Six-state clock model on the spinel cation lattice, with J₁, J₂, J₃ and J₄

The infinite spinel cation lattice has sites (1,1,−3), (3,−1,−1) of type A and (0,0,0), (2,2,0), (2,0,2), (0,2,2) of type B, repeated with periods (4,4,0), (4,0,4) and (0,4,4), with metric R² = x² + y² + z². Each site has an angle φ that is a multiple of 60°, and H = Σ 2J cos(φᵢ − φⱼ), counting each pair once, with couplings labelled by symmetry class.

class | R² | example | pairs per site
1 | 8 | (0,0,0) to (2,2,0), B–B | 2
2 | 11 | (−3,1,1) to (0,0,0), A–B | 4
3 | 12 | (−1,3,−1) to (−3,1,1), A–A | 2/3
4 | 24 | (0,0,0) to (4,−2,2), B–B | 4

Bound the ground-state energy per site, E₀, for (J₁, J₂, J₃, J₄) = (3, 1, −2, 1), (−4, 1, 3, −3) and (−3, 2, −1, 1).

With spatial averages C = ⟨2cos(φᵢ − φⱼ)⟩, the energy per site is E = 2J₁C₁ + 4J₂C₂ + (2/3)J₃C₃ + 4J₄C₄. An inequality that holds in every state of a small cluster can be averaged over all the cluster's symmetry images. That makes it a linear constraint on these moments in any configuration, periodic or not. Below, a, b, c, … are the values on a cluster's sites, in order, and brackets give the classes of their pairs. Each step adds a constraint that the last optimum violates, and minimizes E again. The steps were picked from a wider search, with the final certificate known.

For (3, 1, −2, 1), E = 6C₁ + 4C₂ − (4/3)C₃ + 4C₄. Term by term, E ≥ −92/3 at the moments (C₁, C₂, C₃, C₄) = (−2, −2, 2, −2).
On the equilateral triangle a (0,0,0), b (2,2,0), c (2,0,2) [all pairs in class 1], with [ab] for 2cos(a − b), [ab] + [ac] + [bc] ≥ −3 in all 6³ states, so L₁ = 1 + C₁ ≥ 0. It was −1 at the last optimum; now linear programming gives E ≥ −74/3 at (−1, −2, 2, −2).
On the triangle a (0,0,0), b (−3,1,1), c (−2,4,2) [ab, bc in class 2; ac in 4], 2[ab] + [ac] + [bc] ≥ −4 in all 6³ states, so L₂ = 4 + 3C₂ + C₄ ≥ 0. It was −4; now E ≥ −58/3 at (−1, −2/3, 2, −2).
On (−4,2,−2), (0,0,0), (−2,4,2) [all pairs in class 4], [ab] + [ac] + [bc] ≥ −3 in all 6³ states, so L₃ = 1 + C₄ ≥ 0. It was −1; now E ≥ −50/3 at (−1, −1, 2, −1).
On the tetrahedron a (−4,2,−2), b (0,0,0), c (−3,1,1), d (−2,4,2) [ac, bc, cd in 2; ab, ad, bd in 4], 2[ab] + [ac] + 2[ad] + [bc] + 2[bd] + [cd] ≥ −6 in all 6⁴ states, so L₄ = 2 + C₂ + 2C₄ ≥ 0. It was −1; now E ≥ −226/15 at (−1, −6/5, 2, −2/5).
On a (0,−2,−2), b (3,−1,−1), c (0,0,0), d (2,2,0), e (2,0,2), add these lines, whose means follow the arrows:
  2([ac] + [cd] + [ce] + [de]) → 8C₁
  [ab] + [bc] + [bd] + [be] → 4C₂
  2([ad] + [ae]) → 4C₄
Over 6⁵ states the least sum is −8, so L₅ = 2 + 2C₁ + C₂ + C₄ ≥ 0. It was −8/5; now E ≥ −154/15 at (−1/5, −6/5, 2, −2/5).
On a (0,−2,−2), b (4,2,−2), c (3,−1,−1), d (0,0,0), e (2,2,0), f (4,−2,2), g (2,0,2), add:
  14([de] + [dg] + [eg]) + 5([ad] + [be] + [fg]) → 57C₁
  14([cd] + [ce] + [cg]) + 7([ac] + [bc] + [cf]) → 63C₂
  8([ae] + [ag] + [bd] + [bg] + [df] + [ef]) → 48C₄
Over 6⁷ states the least sum is −84, so L₆ = 28 + 19C₁ + 21C₂ + 16C₄ ≥ 0. It was −37/5; now E ≥ −108/11 at (−14/33, −10/33, 2, −28/33).
The certificate is E + 108/11 = (10/33)L₄ + (80/33)L₅ + (2/33)L₆ + (4/3)(2 − C₃), in which no term is negative. From above, a search of periodic cells suggests φ = 300° at (0,2,2); φ = 240° at (2,0,2); φ = 120° at (0,0,0), (2,2,0); otherwise φ = 0°, with periods (4,4,0), (4,0,4), (0,4,4) (6-site cell). Per cell 2cos(φᵢ − φⱼ) sums to −6 over 12, −12 over 24, 8 over 4 and −12 over 24 pairs, and the moments are (−1/2, −1/2, 2, −1/2), so −108/11 ≤ E₀ ≤ −29/3. The gap, (10/33)·(1/2) = 5/33, comes from L₄ = 1/2. The search did not close it.
Relative to the ordering energy (a uniformly random configuration’s energy minus this one’s), 29/3, the gap went 217%, 155%, 100%, 72%, 56%, 6.2%, 1.6%, and dropping one constraint widens it to 2.2% (L₄), 17% (L₅) or 6.2% (L₆).

For (−4, 1, 3, −3), E = −8C₁ + 4C₂ + 2C₃ − 12C₄. With L₁ to L₆, E ≥ −52 at (2, −2, −2, 2).
On (−1,3,−1), (0,0,0), (−3,1,1) [ab, bc in 2; ac in 3], 3[ab] + 2[ac] + 3[bc] ≥ −8 in all 6³ states, so L₇ = 4 + 3C₂ + C₃ ≥ 0. It was −4; now E ≥ −140/3 at (2, −2/3, −2, 2).
On the sites of L₇, [ab] + 2[ac] + [bc] ≥ −4 in all 6³ states, so L₈ = 2 + C₂ + C₃ ≥ 0. It was −2/3; now E ≥ −46 at (2, −1, −1, 2).
The certificate is E + 46 = L₇ + L₈ + 8(2 − C₁) + 12(2 − C₄). Take φ = 300° where x ≡ 3 mod 4; φ = 60° for 1; otherwise φ = 180° (6-site cell). Per cell 2cos(φᵢ − φⱼ) sums to 24 over 12, −24 over 24, −4 over 4 and 48 over 24 pairs, which matches the optimum, so E₀ = −46.
Relative to the ordering energy, 46, the gap went 13%, 1.4%, 0, and dropping one constraint reopens it to 4.3% (L₇) or 1.4% (L₈). For general couplings the multipliers are (6J₂ − J₃)/3 on L₇, J₃ − 2J₂ on L₈, −2J₁ on (2 − C₁) and −4J₄ on (2 − C₄). Varying J₃ alone, the proof holds for 2 ≤ J₃ ≤ 6. Below 2 the structure is beaten by φ = 60° on type A and φ = 240° on type B, with moments (2, −2, 2, 2).

For (−3, 2, −1, 1), E = −6C₁ + 8C₂ − (2/3)C₃ + 4C₄. With L₁ to L₈, E ≥ −368/15 at (2, −6/5, 2, −2/5).
On (−2,−2,0), (0,0,0), (2,0,2) [ab, bc in 1; ac in 4], −3[ab] + 2[ac] − 3[bc] ≥ −8 in all 6³ states, so L₉ = 4 − 3C₁ + C₄ ≥ 0. It was −12/5; now E ≥ −64/3 at (2, −2, 2, 2).
The certificate is E + 64/3 = (8/3)L₂ + (4/3)L₉ + 2(2 − C₁) + (2/3)(2 − C₃). Take φ = 60° on type A and φ = 240° on type B. Per cell 2cos(φᵢ − φⱼ) sums to 24 over 12, −48 over 24, 8 over 4 and 48 over 24 pairs, which matches the optimum, so E₀ = −64/3.
Relative to the ordering energy, 64/3, the gap went 15%, 0, and dropping one constraint reopens it to 19% (L₂) or 15% (L₉). As C₄ = 2 + L₉ − 3(2 − C₁), and C₄ ≤ 2 always, any configuration within ε of E₀ has 2 − (3/2)ε ≤ C₄ ≤ 2.

The searches whose results were kept took 0.3 s.